Two qubits with YY coupling, and two modes with longitudinal and transverse coupling

With Pauli matrices X, Y, Z and untruncated oscillators a and b, in units of a's quantum,
H = 0.25Y₁Y₂ + a†a + b†b + 0.3Z₂(a + a†) + 0.6X₁(b + b†).
Bound the ground energy E from below, by sums of squares and by constraints on the ground state's moments.

Bounds are rounded outwards (lower ones down, upper ones up). Gaps and percentages come from the printed numbers, unless stated otherwise.

H is real and commutes with Y₂(−1)^(a†a), X₁Z₂ and Y₁(−1)^(b†b). A Ritz state with up to 8 quanta gives E ≤ −0.5800198, which is S ≈ 0.330 below the uncoupled level at −0.250. Dropping the squares A†A with A = 0.3Z₂ + a and A†A with A = 0.6X₁ + b leaves −0.45 + 0.25Y₁Y₂, so E ≥ −0.7000, a gap of 0.36 S.

Any other squares A†A may be dropped too, if what remains acts on the qubits alone. Letting A combine a, a†, b, b† and qubit operators of the same symmetry gives −0.6189, closing 68% of that gap. Further terms in A, the best pair first, with the runners-up in brackets:
Z₁X₂b and Z₁X₂b†: −0.5998, 84% closed (in their place, the pair with Z₁X₂a would reach about −0.5998 and that with Y₁Y₂b −0.6018).
X₁Z₂b and X₁Z₂b†: −0.5869, 94% closed (in their place, the pair with Y₁Y₂b would reach about −0.5987 and that with Y₁Y₂a −0.5995).
Y₁Y₂a and Y₁Y₂a†: −0.5844, 96% closed (in their place, the pair with X₁Z₂a would reach about −0.5869 and that with Z₁X₂a −0.5869).

Pruned and rounded, such a certificate is H = R + Σ Qᵢⱼvᵢ†vⱼ, with Q positive semidefinite and given by its lower triangle:
v = (Z₂, iY₁X₂, a, a†, X₁Z₂b, X₁Z₂b†, Z₁X₂b, Z₁X₂b†),
Q = [0.31; −0.139, 0.241; 0.27, −0.031, 0.989; 0.03, −0.031, 0, 0.011; 0.261, −0.033, −0.011, 0.001, 0.484; 0.031, −0.032, −0.001, 0.011, −0.002, 0.013; −0.037, 0.269, 0.013, −0.003, 0.014, −0.001, 0.484; −0.038, 0.039, 0.003, −0.013, 0.001, −0.014, 0.002, 0.019].
Expanding reproduces H's terms with oscillators, for example:
Z₂a: 0.27 + 0.03 = 0.3
X₁b: 0.261 + 0.031 + 0.269 + 0.039 = 0.6
a†a: 0.989 + 0.011 = 1
b†b: 0.484 + 0.013 + 0.484 + 0.019 = 1
iY₁X₂a: 0.031 − 0.031 = 0
iZ₁Y₂b: −0.037 + 0.038 − 0.033 + 0.032 = 0
b²: −0.002 + 0.002 = 0
X₁Z₂ab: −0.001 + 0.001 = 0
X₁Z₂b†a: −0.011 + 0.011 = 0
Z₁X₂ab: 0.003 − 0.003 = 0
What remains is R = −0.594, so E ≥ −0.594. This short version closes 88% of the first gap.

Allowing every A that is linear in the oscillators is the same as minimizing ⟨H⟩ over moments of degree 2 with all ⟨A†A⟩ ≥ 0, and gives −0.5844. An eigenstate also has ⟨[H, O]⟩ = 0, which that optimum violates. Of the most violated cases, these four gain most, with shares from unrounded bounds:
[H, X₁b] = −0.6 − X₁b − 0.5iZ₁Y₂b has the mean 0.018. Imposed alone, it closes 6.2% of what is left.
[H, Z₂a] = −0.3 − Z₂a + 0.5iY₁X₂a has the mean 0.0089. Imposed alone, it closes 1.4% of what is left.
[H, iZ₁Y₂b] = 0.6Y₁Y₂ − 0.5X₁b − iZ₁Y₂b + 0.6(Z₁X₂ab + Z₁X₂a†b) + 1.2(Y₁Y₂b² + Y₁Y₂b†b) has the mean −0.018. Imposed alone, it closes 1.0% of what is left.
[H, iY₁X₂a] = −0.3Y₁Y₂ + 0.5Z₂a − iY₁X₂a − 0.6(Y₁Y₂a² + Y₁Y₂a†a) − 1.2(Z₁X₂ab + Z₁X₂b†a) has the mean 0.0089. Imposed alone, it closes under 1% of what is left.
A ground state has ⟨O†[H, O]⟩ ≥ 0 as well, since O cannot lower its energy. The cases that limit the fourth moments are
O = a²: ⟨0.6Z₂a†²a + 2a†²a²⟩ ≤ 0.
O = ab: ⟨0.6X₁a†b†a + 0.3Z₂a†b†b + 2a†b†ab⟩ ≤ 0.
O = b²: ⟨1.2X₁b†²b + 2b†²b²⟩ ≤ 0.

In the table O runs over the products whose commutator fits the degree, and ⟨Oᵢ†[H, Oⱼ]⟩ is a positive matrix.
constraints | moments | lower bound | gap/S | time
degree 2: squares | 17 | −0.5844 | 0.013 | 10 ms
and [H, O] | 17 | −0.5834 | 0.010 | 10 ms
and O†[H, O] | 17 | −0.5834 | 0.010 | 30 ms
degree 4: squares alone | 75 | −0.5844 | 0.013 | 70 ms
and O†[H, O] for O = a², ab, b² | 75 | −0.580085 | 2.0e-4 | 50 ms
and [H, O] | 75 | −0.580071 | 1.6e-4 | 60 ms
and O†[H, O] | 75 | −0.5800211* | 3.9e-6 | 0.2 s
*Proved, but the solver was too inaccurate to tell whether these constraints give more.
Squares of degree 4 alone gain nothing, as their quartic terms cannot cancel. The solver's residuals are bounded with the ground state's ‖aᵏψ‖ ≤ 0.3ᵏ and ‖bᵏψ‖ ≤ 0.6ᵏ, which follow from taking those powers for O. Maximizing ⟨H⟩ under the last row's constraints gives E ≤ −0.5800188 with no trial state.

With ⟨H⟩ held below the Ritz bound, the sixth row encloses these moments of the equal mixture of ground states:
moment | first row's optimum (uncertified) | proved
⟨Y₁Y₂⟩ | −0.622 | [−0.6196, −0.6192]
⟨Z₂a⟩ | −0.247 | [−0.2395, −0.2394]
⟨X₁b⟩ | −0.493 | [−0.4789, −0.4788]
⟨a²⟩ | 0.074 | [0.0718, 0.0719]
⟨a†a⟩ | 0.062 | [0.0586, 0.0587]
⟨b†b⟩ | 0.249 | [0.2344, 0.2346]